An exciton in a square quantum well in a magnetic field

An electron and a hole with m_h/m_e = 1.5 lie between hard walls at z = 0 and 1.5. With p their relative momentum in the plane and r their distance, H = ½(p + A)² − 0.3∂²/∂z_e² − 0.2∂²/∂z_h² − 1/r, and A = (−y, x), in effective atomic units. In the continuum, enclose E, the lowest level with L_z = 0 that is even about the midplane, measured from (2/9)π² + 1.

Bounds are rounded outwards (lower ones down, upper ones up), with the costs Δ rounded down, and θ and the lowest K up. Percentages come from the printed bounds, and the one after “at most” is rounded up.

With ρ the distance in the plane, 1/r ≤ 1/ρ, and dropping the diamagnetic term gives the two-dimensional level n = 1/2, E ≥ −2 − 1, the last term being B(L_z − 1)/2.

Subband n is sin(nπz/1.5). The next six pairs of electron and hole subbands of even parity, (2, 2), (1, 3), (3, 1), (2, 4), (3, 3) and (1, 5), cost 3, 16/5, 24/5, 39/5, 8 and 48/5 times (2/9)π² more than the lowest, or at least Δ = 6.57, 7.01, 10.5, 17.1, 17.5 and 21. Hydrogen's ground state and the diamagnetic inequality give ⟨1/r⟩ ≤ √(2⟨K⟩) for the whole kinetic energy K. The ratio of that bound to K's excess over the threshold falls as K grows. So in the higher subbands it is greatest at their lowest K, about 9.78, where it's √19.56/6.57 ≤ θ = 0.68. So 0.32Δ is left after the attraction. Let V(ρ) be the elements of 1/r from the lowest subband, with V₁ the diagonal one. Keeping that subband alone, the planar well of depth V₁ bounds E from above. Completing a square with each higher subband's remaining cost gives the deeper well W = V₁ + ΣV²/(0.32Δ), which bounds it from below. The table shows three of the V. Its W sums five, unrounded, and charges the rest of the variance to the sixth Δ.
ρ | 1/ρ | V₁ | V to (2, 2) | V to (1, 3) | V to (3, 1) | variance of 1/r | W | 0.7/ρ + 0.24 + 0.5ρ²
0.06 | 16.7 | 5.35 | 2.1 | −1.1 | −1.1 | 18 | 10.2 | 11.9
0.09 | 11.1 | 4.56 | 1.6 | −0.86 | −0.86 | 8.7 | 7.12 | 8.02
0.1 | 10.0 | 4.36 | 1.5 | −0.80 | −0.80 | 7.1 | 6.50 | 7.25
0.2 | 5.00 | 3.09 | 0.81 | −0.44 | −0.44 | 1.5 | 3.62 | 3.76
0.3 | 3.33 | 2.42 | 0.49 | −0.27 | −0.27 | 0.47 | 2.60 | 2.62
0.4 | 2.50 | 1.99 | 0.32 | −0.18 | −0.18 | 0.19 | 2.06 | 2.07
0.5 | 2.00 | 1.68 | 0.22 | −0.12 | −0.12 | 0.084 | 1.72 | 1.77
0.8 | 1.25 | 1.15 | 0.084 | −0.048 | −0.048 | 0.012 | 1.15 | 1.44
1 | 1.00 | 0.942 | 0.050 | −0.029 | −0.029 | 0.0042 | 0.943 | 1.44
2 | 0.500 | 0.491 | 0.0081 | −0.0047 | −0.0047 | 1.1e-4 | 0.491 | 2.59
The last column is proved to exceed W, so E ≥ −1 − 0.24 − 0.7²/(2·0.5²) ≥ −2.22. The mean squared separation along z is 2.25·(1/6 − 1/π²) ≈ 0.147, so far out V₁ ≈ 1/ρ − 0.0735/ρ³.

Fine staircases put V₁'s level between −1.530 and −1.520, so E ≤ −1.520. All the V² add up to the variance of 1/r in the lowest subband, so W's sum can stop after a few terms, with the remainder charged to the next Δ:
terms | next Δ | lower | gap/binding | seconds
0 | 6.57 | −2.276 | 50% | 0.4
1 | 7.01 | −2.223 | 46% | 0.4
2 | 10.5 | −2.010 | 32% | 0.4
3 | 17.1 | −1.887 | 24% | 0.4
5 | 21 | −1.861 | 22% | 0.4
So one subband misses at most 23% of the binding energy, which is taken at the upper bound. The staircases' own error is 2.9% of the last gap.

The one-subband state has ⟨ρ⟩ ≈ 0.664 and ⟨V₁⟩ ≈ 1.71, and ⟨V²⟩/Δ is 0.25/6.57 ≈ 0.038 for (2, 2), 0.072/7.01 ≈ 0.010 for (1, 3), 0.072/10.5 ≈ 0.0069 for (3, 1), 0.027/17.1 ≈ 0.0016 for (2, 4) and 0.11/17.5 ≈ 0.0063 for (3, 3) (uncertified).

Scaling the width, with each E measured from its own subband:
width | θ | lower | upper | gap/binding
0.45 | 0.2 | −2.1181 | −2.0949 | 1.1%
0.9 | 0.4 | −1.8558 | −1.7768 | 4.4%
1.2 | 0.54 | −1.793 | −1.633 | 9.8%
1.5 | 0.68 | −1.861 | −1.520 | 22%
1.8 | over 0.75 | not tried | – | –